Handy–Bessis bounds for the potential −2r³ + r⁴ (three dimensions, ℓ = 2)

A particle in three dimensions has H = ½p² + V(r), with V = −2r³ + r⁴ and ħ = m = 1. Its angular momentum is ℓ = 2. Bound the lowest level of this sector, E₀.

Bounds, including derived ones, are rounded outwards (lower ones down, upper ones up). Widths and widening factors come from the printed numbers, and keep two significant digits.

The reduced radial function u obeys −0.5u″ + Uu = Eu, with U = 3r⁻² − 2r³ + r⁴, and vanishes at the origin like r³. The lowest state has no node, so μₜ = ∫rᵗ Gu dr, with G = r³, are the moments of a positive measure. For a test function Gh, (H − E)Gh = GR with
  R = −0.5h″ − 3r⁻¹h′ + (r⁴ − 2r³ − E)h.
At E = E₀, ∫GRu dr = 0. Taking h = rᵗ gives
  μₜ₊₄ − 2μₜ₊₃ − Eμₜ − 0.5t(t + 5)μₜ₋₂ = 0
With μ₀ = 1, in terms of E, μ₁, μ₋₁, μ₂ and μ₃,
  μ₄ = E + 2μ₃
  μ₅ = 2E + Eμ₁ + 3μ₋₁ + 4μ₃
  μ₆ = 7 + 4E + 2Eμ₁ + 6μ₋₁ + Eμ₂ + 8μ₃
  μ₇ = 14 + 8E + 12μ₁ + 4Eμ₁ + 12μ₋₁ + 2Eμ₂ + 16μ₃ + Eμ₃

Their Hankel matrix must be positive, also when weighted by r⁻¹. For instance,
  μ₂μ₄ − μ₃² = Eμ₂ + 2μ₂μ₃ − μ₃² ≥ 0
  μ₃μ₅ − μ₄² = −E² − 2Eμ₃ + Eμ₁μ₃ + 3μ₃μ₋₁ ≥ 0
Where that fails, some h has R > 0, which the integral above forbids at E₀. At E = 0.6,
  h = r² − 5r + 6.44
  h′ = 2r − 5
  h″ = 2
  R = r⁶ − 7r⁵ + 16.44r⁴ − 12.88r³ − 0.6r² + 3r − 10.864 + 15r⁻¹
R is positive for r > 0, with minimum 0.10 at r ≈ 1.69. As h > 0 too, the local energy E + R/h exceeds E, and E₀ > 0.6 (Barta).
At E = 2,
  h = r⁴ − 8r³ + 22r² − 22.1r + 3.75
  h′ = 4r³ − 24r² + 44r − 22.1
  h″ = 12r² − 48r + 44
  R = r⁸ − 10r⁷ + 38r⁶ − 66.1r⁵ + 45.95r⁴ + 8.5r³ − 62r² + 140.2r − 161.5 + 66.3r⁻¹
R is positive for r > 0, with minimum 0.050 at r ≈ 2.00. Here h changes sign at r ≈ 0.211 and 2.37. Kept only where h < 0, so that hR < 0, the test function is a trial state of energy below E, so E₀ < 2.
The table has the best bounds found as more moments are used, each with an exactly checked h. Diagonalization guides the search for E. The interval's width is relative to the first excitation energy in this sector, E₁ − E₀ ≈ 4.20.

moments up to | matrix size | E₀ | width | seconds
r⁴ | 3 | ≥ −1.7 | — | 0.05
r⁶ | 4 | ≥ 0.8 | — | 0.06
r⁸ | 5 | [0.8, 1.89] | 0.26 | 0.08
r¹⁰ | 6 | [1.44, 1.86] | 0.10 | 0.1
r¹² | 7 | [1.44, 1.548] | 0.026 | 0.1
r¹⁴ | 8 | [1.518, 1.546] | 0.0067 | 0.1
r¹⁶ | 9 | [1.518, 1.5255] | 0.0018 | 0.2
r²⁰ | 11 | [1.52365, 1.52407] | 1.0×10⁻⁴ | 0.3
r²⁴ | 13 | [1.523969, 1.5239927] | 5.6×10⁻⁶ | 0.3
r²⁸ | 15 | [1.5239874, 1.52398857] | 2.8×10⁻⁷ | 0.5

With moments up to r¹⁰: leaving out the matrix weighted by r⁻¹ widens the interval to [1.11, 335.3], by a factor of 800. Any positive factor may multiply both the measure and the test function, which changes the recursion. With moments up to r¹⁰, and factors scaled to the diagonalized state's size:

factor | E₀ | width
exp(−r) | [1.32, 1.71] | 0.093
exp(−2r) | [1.30, 1.67] | 0.088
exp(−6r) | [1.12, 2.4] | 0.30
exp(−0.3r²) | [1.40, 1.59] | 0.045
exp(−0.7r²) | [1.497, 1.61] | 0.027
exp(−2r²) | [−0.7, 2.5] | 0.76

With the factor exp(−0.7r²),
  R = −0.5h″ + (1.4r − 3r⁻¹)h′ + (r⁴ − 2r³ − 0.98r² + 4.9 − E)h
  μₜ₊₄ − 2μₜ₊₃ − 0.98μₜ₊₂ + [0.7(2t + 7) − E]μₜ − 0.5t(t + 5)μₜ₋₂ = 0
At E = 1.49,
  h = r⁶ − 7r⁵ + 18r⁴ − 23.5r³ + 19.3r² − 6.78r + 5.14
  h′ = 6r⁵ − 35r⁴ + 72r³ − 70.5r² + 38.6r − 6.78
  h″ = 30r⁴ − 140r³ + 216r² − 141r + 38.6
  R = r¹⁰ − 9r⁹ + 31.02r⁸ − 52.64r⁷ + 60.47r⁶ − 95.22r⁵ + 128.966r⁴ − 7.4706r³ − 209.1842r² + 249.3882r − 117.5726 + 20.34r⁻¹
R is positive for r > 0, with minimum 0.019 at r ≈ 1.68. Also h > 0, so E₀ > 1.49.
At E = 1.64,
  h = r⁶ − 13r⁵ + 63r⁴ − 140r³ + 153r² − 89r + 11.7
  h′ = 6r⁵ − 65r⁴ + 252r³ − 420r² + 306r − 89
  h″ = 30r⁴ − 260r³ + 756r² − 840r + 306
  R = r¹⁰ − 15r⁹ + 88.02r⁸ − 253.26r⁷ + 382.92r⁶ − 391.18r⁵ + 564.94r⁴ − 655.58r³ − 218.286r² + 1265.26r − 1032.858 + 267r⁻¹
R is positive for r > 0, with minimum 0.17 at r ≈ 1.49. Here h changes sign at r ≈ 0.178 and 2.67, so E₀ < 1.64.

moments up to | E₀ with this factor | width | seconds
r⁴ | ≥ 0.5 | — | 0.03
r⁶ | [0.7, 2.4] | 0.40 | 0.06
r⁸ | [1.29, 1.77] | 0.11 | 0.07
r¹⁰ | [1.497, 1.61] | 0.027 | 0.1
r¹² | [1.505, 1.5279] | 0.0055 | 0.1
r¹⁴ | [1.5231, 1.5278] | 0.0011 | 0.2
r¹⁶ | [1.5233, 1.52427] | 2.3×10⁻⁴ | 0.2
r²⁰ | [1.523974, 1.524011] | 8.8×10⁻⁶ | 0.2
r²⁴ | [1.52398814, 1.5239895] | 3.2×10⁻⁷ | 0.4

Together, these bounds put E₀ in [1.52398814, 1.52398857]. E₀ is concave in the coefficient of r⁴ in V, with slope ⟨r⁴⟩. The same method gives E₀ ≥ 1.3610936 at 0.98 and E₀ ≥ 1.6794036 at 1.02. The chords to E₀ ≤ 1.52398857 at 1 put ⟨r⁴⟩ in [7.77, 8.15], and diagonalization gives 7.95.

Let E* be the lowest level for ℓ = 3. With test functions r⁴ exp(−0.7r²) h,
  R = −0.5h″ + (1.4r − 4r⁻¹)h′ + (r⁴ − 2r³ − 0.98r² + 6.3 − E)h
  μₜ₊₄ − 2μₜ₊₃ − 0.98μₜ₊₂ + [0.7(2t + 9) − E]μₜ − 0.5t(t + 7)μₜ₋₂ = 0
  μ₄ = −6.3 + E + 0.98μ₂ + 2μ₃
  μ₅ = −12.6 + 2E − 7.7μ₁ + Eμ₁ + 4μ₋₁ + 1.96μ₂ + 4.98μ₃
  μ₆ = (−55935 + 12450E − 38500μ₁ + 5000Eμ₁ + 20000μ₋₁ − 10549μ₂ + 2500Eμ₂ + 29800μ₃)/2500
At E = 2.7,
  h = r⁴ − 7.4r³ + 18.6r² − 18.96r + 8.76
  h′ = 4r³ − 22.2r² + 37.2r − 18.96
  h″ = 12r² − 44.4r + 37.2
  R = r⁸ − 9.4r⁷ + 32.42r⁶ − 48.908r⁵ + 37.652r⁴ − 56.6592r³ + 88.4552r² + 16.2r − 135.864 + 75.84r⁻¹
R is positive for r > 0, with minimum 0.026 at r ≈ 1.92. Also h > 0, so E* > 2.7.
At E = 2.9,
  h = r⁶ − 12r⁵ + 56r⁴ − 129.8r³ + 161.4r² − 107.5r + 25.65
  h′ = 6r⁵ − 60r⁴ + 224r³ − 389.4r² + 322.8r − 107.5
  h″ = 30r⁴ − 240r³ + 672r² − 778.8r + 322.8
  R = r¹⁰ − 14r⁹ + 79.02r⁸ − 230.04r⁷ + 377.92r⁶ − 427.896r⁵ + 547.478r⁴ − 572.43r³ − 256.457r² + 1431r − 1365.39 + 430r⁻¹
R is positive for r > 0, with minimum 0.0059 at r ≈ 1.56. Here h changes sign at r ≈ 0.459 and 2.95, so E* < 2.9.
Moments up to r²⁴ put E* in [2.84660409, 2.84660501], and E* − E₀ in [1.32261552, 1.32261687].